Zero-point energy of ClSO with the exact kinetic energy

In ClSO, let ρ₁ and ρ₂ be the vectors from the central S to Cl and O, in units of 2.085 and 1.468 Å, and θ the angle between them. Put uᵢ = 1/|ρᵢ|, zᵢ = 1 − uᵢ and d = cos θ + 0.346. With the commonest isotopes and the centre of mass removed, in cm⁻¹,

H = −0.1109∇₁² − 0.4891∇₂² − (0.3483∇₁ + 0.4946∇₂)² + V₁ + V₂ + (0.1109u₁² + 0.4891u₂²)(51900d² − 4100d³) + W,
V₁ = 217000z₁² − 320000z₁³ + 20000000z₁⁶,
V₂ = 476000z₂² − 581000z₂³ + 20000000z₂⁶,
W = 59000z₁z₂ + 1300z₁u₂d − 13000z₂u₂d.

The potential was fitted to B3LYP/def2-TZVPP gradients near equilibrium, except for the sixth powers, which were added to keep each Vᵢ above most of its quadratic term. The rounded numbers define H. Bound the lowest of its levels E₀ ≤ E₁ ≤ … with zero angular momentum. All claims are about this model, not about experiment.

Bounds, including any figure marked "at least", are rounded outwards (lower ones down, upper ones up), and the coefficients of inequalities in the safe direction. Gaps and percentages come from the printed bounds.

Three steps lead to a solvable operator below H. The term with the sum of gradients is the central S atom's kinetic energy, which is nonnegative and is dropped. By Sturm's theorem V₁ ≥ 178000z₁² and V₂ ≥ 391000z₂². And completing squares, 59000z₁z₂ ≥ −35100z₁² − 24800z₂², 1300z₁u₂d ≥ −195z₁² − 4450·0.4891u₂²d² and −13000z₂u₂d ≥ −19500z₂² − 4450·0.4891u₂²d²; the bend on the other bond is lowered by the same 8900d², to match.

At zero angular momentum ψ depends only on the lengths ρᵢ and on c = cos θ, and on ρ₁ρ₂ψ each −∇ᵢ² acts as −∂²/∂ρᵢ² + uᵢ²L², with L² = −∂_c(1 − c²)∂_c. What is left therefore separates, since both bonds see the same angular operator L² + 43000d² − 4100d³. Its lowest levels λ are at least 193.7, 581.46 and 967.87, as found in Legendre polynomials with the potential among high degrees replaced by its minimum.

Each bond is then a Kratzer problem k(−∂²/∂ρ² + λu²) + Dz², with levels D(1 − g/n²) for g = D/k and n = v + ½ + √(g + λ + ¼), v = 0, 1, …. For S–Cl, k = 0.1109 and D = 178000 − 35100 − 195 = 142705, so g ≈ 1286790 and the lowest has n − √g ≈ 0.585485 and an energy of at least 147.19. For S–O, k = 0.4891 and D = 391000 − 24800 − 19500 = 346700, so g ≈ 708853 and the lowest has n − √g ≈ 0.615173 and an energy of at least 506.08. Adding the two bonds' energies at the same λ, for quanta (v₁, v₂, angular), gives E₀ ≥ 653.27 from (0, 0, 0), E₁ ≥ 885.3 from (0, 0, 1), E₂ ≥ 904.15 from (1, 0, 0) and E₃ ≥ 1116.3 from (0, 0, 2) (200 ms).

That bound on E₀ is 317 under the best upper bound below, or 33% of E₀. In the best trial state below (uncertified), the central atom's kinetic energy accounts for 177 of it, the lowered stretching curves for 71 and the cross terms for 56; the other 13 is gained by relaxing the state.

Temple's inequality needs a bound on E₁ above E₀ ≈ 970.2, and 885.3 is below it. Call the separable operator H₀. The levels of H₀ + t(H − H₀) rise with t, so a lower bound at one t holds at all larger t, and for H. If at some t a level's Ritz value is under the known bound on the next, Lehmann's method bounds that level and all lower ones from below. Starting from the separable state (0, 0, 2), with 520 functions (24 s):

t | known | Ritz value of the level beneath, at this t | new bounds
0.36 | E₃ ≥ 1116.3 | 1103.0 | E₂ ≥ 1103
0.52 | E₂ ≥ 1103 | 1091.0 | E₁ ≥ 1091

Now take ρ₁^968.2 exp(−967ρ₁) ρ₂^806.2 exp(−805ρ₂) (1 − cos θ)^107(1 + cos θ)^52 times a polynomial in ρ₁, ρ₂ and cos θ. All integrals are rational multiples of its norm (3.5 s). The Ritz energy ε is an upper bound, and with E₁ ≥ 1091 and the variance σ², Temple's lower bound is ε − σ²/(1091 − ε), provided that the denominator is positive.

degree | functions | ε | σ² | Temple's bound | gap/E₀
0 | 1 | 986 | 17540 | 818 | 17%
2 | 10 | 971 | 1658 | 957 | 1.4%
4 | 35 | 970.23 | 101.0 | 969.39 | 0.087%
6 | 84 | 970.195 | 4.506 | 970.156 | 0.0040%
8 | 165 | 970.1931 | 0.1767 | 970.1916 | 0.00015%
10 | 286 | 970.193044 | 0.007283 | 970.192983 | 6.3×10⁻⁶%

So 970.192983 ≤ E₀ ≤ 970.193044 for ClSO. The harmonic frequencies of this H are 1176.20, 474.50 and 296.33, and half their sum, 973.515, is too high by at least 3.3. The best state has ⟨z₁⟩ = 0.00196, ⟨z₂⟩ = 0.00253 and ⟨d⟩ = 0.00017, uncertified.

Gaps and ratios use the printed bounds unless stated. Intermediate decimals and uncertified values are each rounded from full precision, but the half sum and the gain from relaxing use the printed ones. The final lower bound is the row of degree 10.